A two-dimensional exciton moving across a magnetic field

An electron and a hole with mass ratio m_h/m_e = 7 have pseudomomentum K = 6 across a field B = 2, which puts their guiding centres K/B = 3 apart. In units with reduced mass and Coulomb coupling 1, their relative motion has H = ½(p + A)² + (7/32)(x − 3)² + (7/32)y² − 1/r, with A = (−0.75y, 0.75x). Enclose E, the lowest level, in the 2D continuum.

Bounds, including intermediate ones, are rounded outwards (lower ones down, upper ones up). Gaps and percentages come from the printed numbers.

Expanded, H = H₀ − 1/r with H₀ = ½p² + ½r² − 1.3125x + 0.75L_z + 63/32. Its normal modes have Ω⁴ − 3.125Ω² + 49/256 = 0, or Ω = 0.25 and 1.75. So its spectrum starts at E₀ = 1.

By the diamagnetic inequality, 0.485(p + A)² − 1/r ≥ −2/0.97. The rest of H is at least 0.1167, so E ≥ −1.9452. Giving 0.145p² to the attraction puts its level n = 1/2 at −2/0.29. Then H₀ − 0.145p² has Ω⁴ − 2.545Ω² + 0.0217563 = 0, or Ω = 0.092615 and 1.5926; and a classical minimum of −2.1773, so it's at least −1.3347. Together, E ≥ −8.2313. From above, the trial function e^(−λr) with n, m = 1/2, 0 has ⟨H⟩ = 0.5λ² − 2λ + 63/32 + 0.75/λ², and λ = 2.2 gives E ≤ 0.1438.

To prove E ≥ ε, show that H − ε has no negative eigenvalue. For a share t of the kinetic energy, write H − ε = [t(p² + λ²)/2 − 1/r] + W. The bracket is diagonal in the Sturmians, which are Coulomb functions with the common exponent λ and ⟨1/r⟩ = 1. Its entries are tλn − 1, with n = radial nodes + |m| + ½, so only the first few are negative. If W ≥ 0, then W ≥ WP(PWP)⁻¹PW for any projector P (Aronszajn), and with P on a few Sturmians that leaves a finite matrix. For one function φ, with w = ⟨s, Wφ⟩ on each Sturmian s, the determinant changes sign, so that one negative eigenvalue is lifted, if ⟨φ, Wφ⟩ + Σw²/(tλn − 1) < 0. Sturmians left out of a table have w = 0.

Take t = 0.24, λ = 3 and ε = −1.6. Then H₀ − 0.12p² has Ω⁴ − 2.645Ω² + 0.0390063 = 0, or Ω = 0.121780 and 1.62178; and a classical minimum of −1701/1264, so it's at least −0.47395. That is at least ε + tλ²/2 = −0.52, so W ≥ 0. For the single Sturmian φ with n, m = 1/2, 0, which L_z annihilates,
  Wφ = [1.14/r − 0.93125 + ½r² − 1.3125x]φ.
The table has each operator's element between s and φ at λ = 1. By scaling, w is their sum with the weights −0.93125/3 ≈ −0.31042, 0.5/3³ ≈ 0.018519 and −1.3125/3² ≈ −0.14583, plus 1.14 for s = φ.
s (n, m) | overlap | r² | x | w | tλn − 1 | w²/(tλn − 1)
1/2, 0 | 1/2 | 3/4 | 0 | 0.9987 | −0.64 | −1.558
3/2, 0 | −1/2 | −9/4 | 0 | 0.1135 | 0.08 | 0.1610
3/2, 1 | 0 | 0 | 3√2/8 | −0.07734 | 0.08 | 0.07477
3/2, −1 | 0 | 0 | 3√2/8 | −0.07734 | 0.08 | 0.07477
5/2, 0 | 0 | 9/4 | 0 | 0.04167 | 0.8 | 0.0022
5/2, 1 | 0 | 0 | −√6/8 | 0.04465 | 0.8 | 0.0025
5/2, −1 | 0 | 0 | −√6/8 | 0.04465 | 0.8 | 0.0025
7/2, 0 | 0 | −3/4 | 0 | −0.01389 | 1.52 | 1.3e-4
The last column and ⟨φ, Wφ⟩ = 0.9987 add up to −0.24 < 0. That lifts the bracket's only negative entry, so E ≥ −1.6.

Now P takes all Sturmians with n ≤ N. The upper bound is Rayleigh–Ritz's in the same shells, with its own λ, and both are checked in interval arithmetic.
N | functions | λ | t | lower | upper | gap/binding | seconds, given λ
1/2 | 1 | 3 | 0.24 | −1.6 | 0.15 | 1.8 | 0.02
3/2 | 4 | 2.8 | 0.17 | −0.46 | 0.045 | 0.52 | 0.02
5/2 | 9 | 2.5 | 0.14 | −0.047 | 0.0352 | 0.085 | 0.02
9/2 | 25 | 3 | 0.114 | 0.0282 | 0.03129 | 0.0032 | 0.03
13/2 | 49 | 3 | 0.11 | 0.03067 | 0.030952 | 2.9e-4 | 0.02
19/2 | 100 | 4 | 0.083 | 0.0308971 | 0.0309085 | 1.2e-5 | 0.05
27/2 | 196 | 4 | 0.083 | 0.03090607 | 0.03090623 | 1.7e-7 | 0.1
The binding energy obeys 0.96909377 ≤ E₀ − E ≤ 0.96909393, and relative gaps use its lower end. The earlier lower bounds fall short of the best upper one by 204% (diamagnetic inequality), 853% (shared kinetic energy) and 168% (one-function projection).

Perturbation theory from −2 adds 69/32 at first order, and −0.03882 (|m| = 0) and −0.1413 (|m| = 1) at second order. Its total, −0.0239, is below the best lower bound by 5.7% of the binding energy.

Keeping only the lowest angular momenta, at N = 19/2 and the same λ, with t searched afresh:
max abs(m) | its weight in ψ at N = 27/2 (uncertified) | lower | upper
0 | 0.9477 | −1.2 | 0.14
1 | 0.0462 | −0.21 | 0.041
2 | 0.0048 | 0.0211 | 0.0327
3 | 9.5e-4 | 0.0297 | 0.03136
4 | 2.4e-4 | 0.03067 | 0.03104

The best Ritz function's moments (uncertified), with the first trial's in brackets, are ⟨1/r⟩ ≈ 3.92 (4.40), ⟨x²⟩ ≈ 0.257 (0.155), ⟨y²⟩ ≈ 0.164 (0.155), ⟨x⟩ ≈ 0.187 (0) and ⟨L_z⟩ ≈ −0.0386 (0).

Varying K/B, which leaves E₀ the same:
K/B | binding at least | at most
0.3 | 2.81738 | 2.81743
1.8 | 2.16047 | 2.16060
3 | 0.96909 | 0.96910

The lowest level of H + gx is concave in g, and its slope is the mean ⟨x⟩. So the chords between lower bounds at ±g and E ≤ 0.03090623 enclose that mean.
g | lower at g | lower at −g | mean ≥ | ≤
0.4 | 0.08744878 | −0.71285715 | 0.1 | 1.9
0.04 | 0.03815990 | 0.02314527 | 0.181 | 0.195
0.004 | 0.03165303 | 0.03015406 | 0.1867 | 0.1881
The exciton's velocity is dE/dK = 7/32·(3 − ⟨x⟩), so 0.61510 ≤ dE/dK ≤ 0.61541, against 0.65625 without the field.